Weighted clusters for the spin-1/2 ring-exchange model on a modulated dice lattice, J = (0.2, 1, 0.5), K = 0.2

Spins 1/2 sit on an infinite dice lattice with a periodic pattern of couplings. Its 2D cell has six sites (A1, A2, B1 to B4), and B3(0,1) is B3 shifted by (0,1) cells. Each cell's twelve bonds form three symmetry classes:
class 1, J₁ = 0.2: A1–B2, A1–B4, A2–B1, A2–B3(0,1) (making three-site paths)
class 2, J₂ = 1: A1–B2(1,0), A1–B4(1,0), A2–B1(−1,0), A2–B3(−1,1) (making three-site paths)
class 3, J₃ = 0.5: A1–B1, A1–B3, A2–B2, A2–B4(0,1) (making three-site paths)
H = Σ J Sᵢ·Sⱼ + K Σ R counts each bond once, with K = 0.2 and ħ = 1. Each cell has a term R on the rings A1–B1–A2(1,0)–B2(1,0) and A1–B3–A2(1,−1)–B4(1,0). It is the cyclic permutation of the four spins plus its inverse. Bound the ground-state energy per site, e.

Bounds are rounded outwards (lower ones down, upper ones up). Unless stated otherwise, gaps and percentages come from the printed numbers.

Let c₁, c₂, c₃ be the means of ⟨S·S⟩ over each class and r that of ⟨R⟩ over the rings. Then e = (2/15)c₁ + (2/3)c₂ + (1/3)c₃ + (1/15)r. One bond has S·S = −3/4, 1/4 at total spin 0, 1, with levels −0.15, 0.05 in class 1; −0.75, 0.25 in class 2; −0.375, 0.125 in class 3. R lies between −2 and 2. Term by term, e ≥ −(2/3) × 0.15 − (2/3) × 0.75 − (2/3) × 0.375 − (1/3) × 0.4 > −0.9834.

Any state bounds e from above. These repeat a unit along the given cell vectors, perhaps with commuting or disjoint gates on top, so that interval arithmetic can evaluate them on the infinite lattice.
optimized unit | repeated by | e ≤
six unentangled spins | (1,0) (0,1) | −0.2833
one 12-site cluster | (1,0) (0,2) | −0.3823
one 12-site cluster joined by two 4-site gates | (1,1) (1,−1) | −0.3865

For Anderson's cluster bound, spread one cell's total couplings, 0.8 for c₁, 4 for c₂, 2 for c₃ and 0.4 for r, over the matching terms in a cluster, to make an operator W. Averaged over its symmetry copies, ⟨W⟩ = 6e in the ground state, so e ≥ λ/6 for its lowest eigenvalue λ. The weights can be tuned, and other terms added with weights that cancel over equivalent places, since neither changes that average. These are six of 48 clusters tried with tuned weights, each the best trade-off of bound and simplicity in its size range, except V, picked as a weaker contrast:
I, B1 with its three neighbours and three further sites: B1, A2, A2(1,0), A1, B2, B2(1,0), B4(1,0)
II, A1 with its six neighbours and two further sites: A1, B2, B4, B2(1,0), B4(1,0), B1, B3, A2(1,0), A2(1,−1)
III, A1 with its six neighbours and four further sites: A1, B2, B4, B2(1,0), B4(1,0), B1, B3, A2(1,0), A2(1,−1), B1(0,−1), B3(0,1)
IV, A1 with its six neighbours and five further sites: A1, B2, B4, A1(−1,0), B2(1,0), B4(1,0), B1, B3, A2(1,0), A2(1,−1), B1(0,−1), B3(0,1)
V, a square with eight of its ten neighbours and one further site: A1, B2, A1(−1,0), B4, B2(−1,0), B4(−1,0), A1(−2,0), B1(−1,0), B3(−1,0), A2, A2(0,−1), B2(1,0), B4(1,0)
VI, A1 with its six neighbours and seven further sites: A1, B2, B4, A1(−1,0), B2(1,0), B4(1,0), B1, B3, A2, A2(0,−1), A2(1,0), A2(1,−1), B1(0,−1), B3(0,1)

The table has certified lower bounds on e, with the number of free weights in brackets. The gap is from a row's best bound to the best trial state's energy, relative to 0.4032, that state's depth below the infinite-temperature energy 1/60.
cluster | sites | bonds by class | equal weights | tuned weights | added pair terms | added four-site terms | gap | seconds
I | 7 | 2+3+3 | −0.5088 | −0.4379 (5) | none free | none free | 13% | <0.1
II | 9 | 2+4+4 | −0.4409 | −0.4084 (2) | −0.4077 (3) | none free | 5.3% | 0.1
III | 11 | 2+6+4 | −0.4267 | −0.4033 (3) | −0.4009 (8) | −0.4003 (26) | 3.4% | 0.6
IV | 12 | 2+8+4 | −0.4422 | −0.4028 (4) | −0.4001 (11) | not run | 3.4% | 0.4
V | 13 | 4+8+4 | −0.4650 | −0.4076 (5) | −0.4043 (13) | not run | 4.4% | 1
VI | 14 | 6+8+6 | −0.4608 | −0.4028 (7) | −0.3998 (18) | not run | 3.3% | 3
On VI, tuned weights close 78% of the gap from −0.4608 and added pair terms 4.0%. The 12 sites of IV beat the 13 of V by 0.0042.

Number the sites of IV from 1 to 12. Each row's terms share its weight evenly.
for | terms | equal weight | mean in a ground state of that W | tuned weight
c₁ | 1–2, 1–3 | 0.8 | −0.290 | 0.8
c₂ | 1–5, 1–6 | 1 | −0.245 | 2.6
c₂ | 2–4, 3–4 | 1 | −0.495 | 0.1
c₂ | 7–9, 8–10 | 1 | −0.307 | 1
c₂ | 9–12, 10–11 | 1 | −0.501 | 0.3
c₃ | 1–7, 1–8 | 1 | −0.245 | 1.4
c₃ | 5–9, 6–10 | 1 | −0.307 | 0.6
r | 1–7–9–5, 1–8–10–6 | 0.4 | −0.799 | 0.4
Equal weights let c₂ be −0.501 on 9–12 but −0.245 on the equivalent 1–5. Tuning gives these two terms the weights 0.15 and 1.3, and both means become −0.408 in a mixture of the tuned W's lowest states. For total Sᶻ = 0, 1, 2, 3, 4, W's lowest levels are −2.4169, −2.4169, −2.4169, −2.3561, −2.1084, and no other sector goes below the least of them. With these rounded weights, interval Cholesky factorization proves W ≥ −2.4170, so e ≥ −0.4029. The table's −0.4028 comes from a separate certificate, with the weights tuned to seven decimals.

That optimum still tells apart operators that the lattice makes equivalent. Added terms equalize the sets (a), (b) and (c) in turn, each the best of up to four tried, using four of the seven further free weights.
set | added terms | mean just before its turn | weight
(a) | S·S on 1–11, 1–12 | −0.175 | 0.253
(a) | S·S on 5–10, 6–9 | −0.251 | −0.253
(b) | S·S on 2–3 | 0.250 | 0.176
(b) | S·S on 5–6 | 0.219 | −0.247
(b) | S·S on 7–12, 8–11 | 0.225 | 0.071
(c) | S·S on 2–8, 3–7 | 0.208 | −0.068
(c) | S·S on 2–12, 3–11 | 0.222 | 0.068
The eight earlier weights are now 0.8, 2.837, 0.101, 0.901, 0.161, 1.445, 0.555, 0.4. With this rounding, W ≥ −2.4013, so e ≥ −0.4003, a gain of 0.0026. With unrounded weights, the three steps bring 62%, 35% and 3% of the gain. The table's −0.4001 comes from a separate certificate, with all eleven free weights tuned to seven decimals.

The best lower bound is the table's entry for VI with added pair terms, whose certificate isn't printed. So −0.3998 ≤ e ≤ −0.3865, which is 0.1032 to 0.1165 below the unentangled state's −0.2833. Diagonalizing 18 sites with periods (2,−1) (1,1) gives an uncertified −0.3937.
uncertified mean | optimum of cluster VI | best trial state | difference × coefficient in e
c₁ | −0.2247 | −0.1568 | 0.0091
c₂ | −0.4046 | −0.4254 | −0.0139
c₃ | −0.2329 | −0.2165 | 0.0055
r | −0.3360 | −0.1482 | 0.0125
The last column adds up to 0.0132, which differs from cluster VI's gap of 0.0133 owing to rounding.

Retuning cluster IV, without added terms, at other values of K gives these bounds, beside its uncertified means:
K | e ≥ | c₁ | c₂ | c₃ | r
−0.4 | −0.5060 | −0.13 | −0.40 | −0.26 | 1.01
−0.2 | −0.4467 | −0.16 | −0.43 | −0.27 | 0.74
0 | −0.4088 | −0.20 | −0.44 | −0.27 | 0.39
0.4 | −0.4586 | −0.15 | −0.30 | −0.23 | −1.20
0.6 | −0.5479 | −0.09 | −0.27 | −0.23 | −1.41
1 | −0.7398 | −0.08 | −0.25 | −0.23 | −1.46
Used as a trial state at another K, the original ground state has energy e + ((1/3)r)(K − 0.2), which can't be below that row's bound. Since e ≤ −0.3865, K = 0.4 gives r ≥ (−0.4586 + 0.3865)/(1/15) ≥ −1.082 and K = 0 gives r ≤ (−0.4088 + 0.3865)/(−1/15) ≤ 0.335.